Intermediate Hamiltonians for a sum of two powers in two dimensions

In the continuum in two dimensions, H = −∇² + V(r) (ħ = 1, mass ½), with V(r) = r⁴ + 0.2√r. Bound the lowest level E with m = 0 and with |m| = 1, by splitting off a solvable harmonic Hamiltonian H₀ and projecting the rest on N functions. Errors, in brackets, are relative to the kinetic energy.

Bounds are rounded outwards (lower ones down, upper ones up). Errors come from the printed numbers.

Write H = H₀ + W with W > 0. By Cauchy–Schwarz, W ≥ Σ|i⟩(B⁻¹)ᵢⱼ⟨j| for any N functions, where Bᵢⱼ = ⟨i|1/W|j⟩. Bazley takes H₀'s lowest eigenstates, so the levels are bounded below by those of an N×N matrix, but capped at the first level of H₀ that is left out. Ritz's upper bound uses ⟨i|W|j⟩ in place of B⁻¹. Integrals and eigenvalues are enclosed in interval arithmetic, and errors are measured from the middle of a validated node count's interval. The tables give that matrix's lowest eigenvalue, the cap, and the resulting bounds.

For m = 0, 2.5089091 < E < 2.5089092, with a kinetic energy near 1.58, and the next level is between 9.72341 and 9.72342, with a kinetic energy near 6.37. The base potential 1.44r² − 1 leaves W = 1 + 0.2√r − 1.44r² + r⁴. H₀'s levels begin 1.4, 6.2 and 11, and its first two reduced radial functions are √r e^(−3r²/5) and (1 − 6r²/5)√r e^(−3r²/5). In the first, ⟨1/W⟩ ≈ 1.093997, whose inverse 0.914079 replaces ⟨W⟩ ≈ 1.36209. For N = 2, with normalized functions, B ≈ [[1.093997, 0.2652242], [0.2652242, 0.4715059]] and B⁻¹ ≈ [[1.05842, −0.595364], [−0.595364, 2.45576]].
N | matrix's lowest | cap | lower | Ritz | lower, next level
1 | 2.314 | 6.2 | 2.31 (13%) | 2.77 (17%) | 6.20 (55%)
2 | 2.402 | 11 | 2.40 (6.9%) | 2.524 (0.96%) | 8.71 (16%)
3 | 2.4629 | 15.8 | 2.462 (3.0%) | 2.524 (0.96%) | 9.44 (4.4%)
4 | 2.50378 | 20.6 | 2.5037 (0.33%) | 2.5131 (0.27%) | 9.58 (2.3%)
6 | 2.508228 | 30.2 | 2.50822 (0.044%) | 2.508974 (0.0041%) | 9.692 (0.49%)

Lowering the base to 1.44r² − 8.2 makes W more nearly constant, but lowers the caps. In its lowest state, ⟨1/W⟩ ≈ 0.1197721, whose inverse 8.34919 replaces ⟨W⟩ ≈ 8.56209. For N = 2, with normalized functions, B ≈ [[0.119772, 0.0117005], [0.0117005, 0.0867750]] and B⁻¹ ≈ [[8.46064, −1.14081], [−1.14081, 11.6779]].
N | matrix's lowest | cap | lower | Ritz | lower, next level
1 | 2.5492 | −1 | −1.00 (222%) | 2.77 (17%) | −1.0 (168%)
2 | 2.50147 | 3.8 | 2.5014 (0.48%) | 2.524 (0.96%) | 3.80 (93%)
3 | 2.50222 | 8.6 | 2.5022 (0.42%) | 2.524 (0.96%) | 8.60 (18%)
4 | 2.50733 | 13.4 | 2.5073 (0.10%) | 2.5131 (0.27%) | 9.706 (0.27%)
6 | 2.508785 | 23 | 2.50878 (0.0082%) | 2.508974 (0.0041%) | 9.7149 (0.13%)
The cap sets the lower bound on E at N = 1.
The lowered base gives the better lower bound on E at N = 2, 3, 4 and 6.

For |m| = 1, 5.591557 < E < 5.591558, with a kinetic energy near 3.61, and the next level is between 14.02218 and 14.02219, with a kinetic energy near 9.23. The base potential 2.25r² − 1.9 leaves W = 1.9 + 0.2√r − 2.25r² + r⁴. H₀'s levels begin 4.1, 10.1 and 16.1, and its first two reduced radial functions are r^(3/2) e^(−3r²/4) and (1 − 3r²/4)r^(3/2) e^(−3r²/4). In the first, ⟨1/W⟩ ≈ 0.825767, whose inverse 1.21100 replaces ⟨W⟩ ≈ 1.77142. For N = 2, with normalized functions, B ≈ [[0.825767, 0.195823], [0.195823, 0.397022]] and B⁻¹ ≈ [[1.37140, −0.676416], [−0.676416, 2.85238]].
N | matrix's lowest | cap | lower | Ritz | lower, next level
1 | 5.311 | 10.1 | 5.31 (7.8%) | 5.88 (8.0%) | 10.10 (42%)
2 | 5.411 | 16.1 | 5.41 (5.0%) | 5.620 (0.79%) | 13.01 (11%)
3 | 5.5355 | 22.1 | 5.535 (1.6%) | 5.612 (0.57%) | 13.78 (2.6%)
4 | 5.58868 | 28.1 | 5.5886 (0.082%) | 5.5942 (0.073%) | 13.79 (2.5%)
6 | 5.590993 | 40.1 | 5.59099 (0.016%) | 5.59168 (0.0034%) | 14.0127 (0.10%)

Lowering the base to 2.25r² − 11 makes W more nearly constant, but lowers the caps. In its lowest state, ⟨1/W⟩ ≈ 0.0940066, whose inverse 10.6376 replaces ⟨W⟩ ≈ 10.8714. For N = 2, with normalized functions, B ≈ [[0.0940066, 0.00850521], [0.00850521, 0.0732904]] and B⁻¹ ≈ [[10.7504, −1.24757], [−1.24757, 13.7891]].
N | matrix's lowest | cap | lower | Ritz | lower, next level
1 | 5.6376 | 1 | 1.00 (127%) | 5.88 (8.0%) | 1.0 (141%)
2 | 5.5814 | 7 | 5.581 (0.29%) | 5.620 (0.79%) | 7.00 (76%)
3 | 5.58348 | 13 | 5.5834 (0.23%) | 5.612 (0.57%) | 13.00 (11%)
4 | 5.590588 | 19 | 5.59058 (0.027%) | 5.5942 (0.073%) | 13.999 (0.25%)
6 | 5.591418 | 31 | 5.59141 (0.0041%) | 5.59168 (0.0034%) | 14.0188 (0.037%)
The cap sets the lower bound on E at N = 1.
The lowered base gives the better lower bound on E at N = 2, 3, 4 and 6.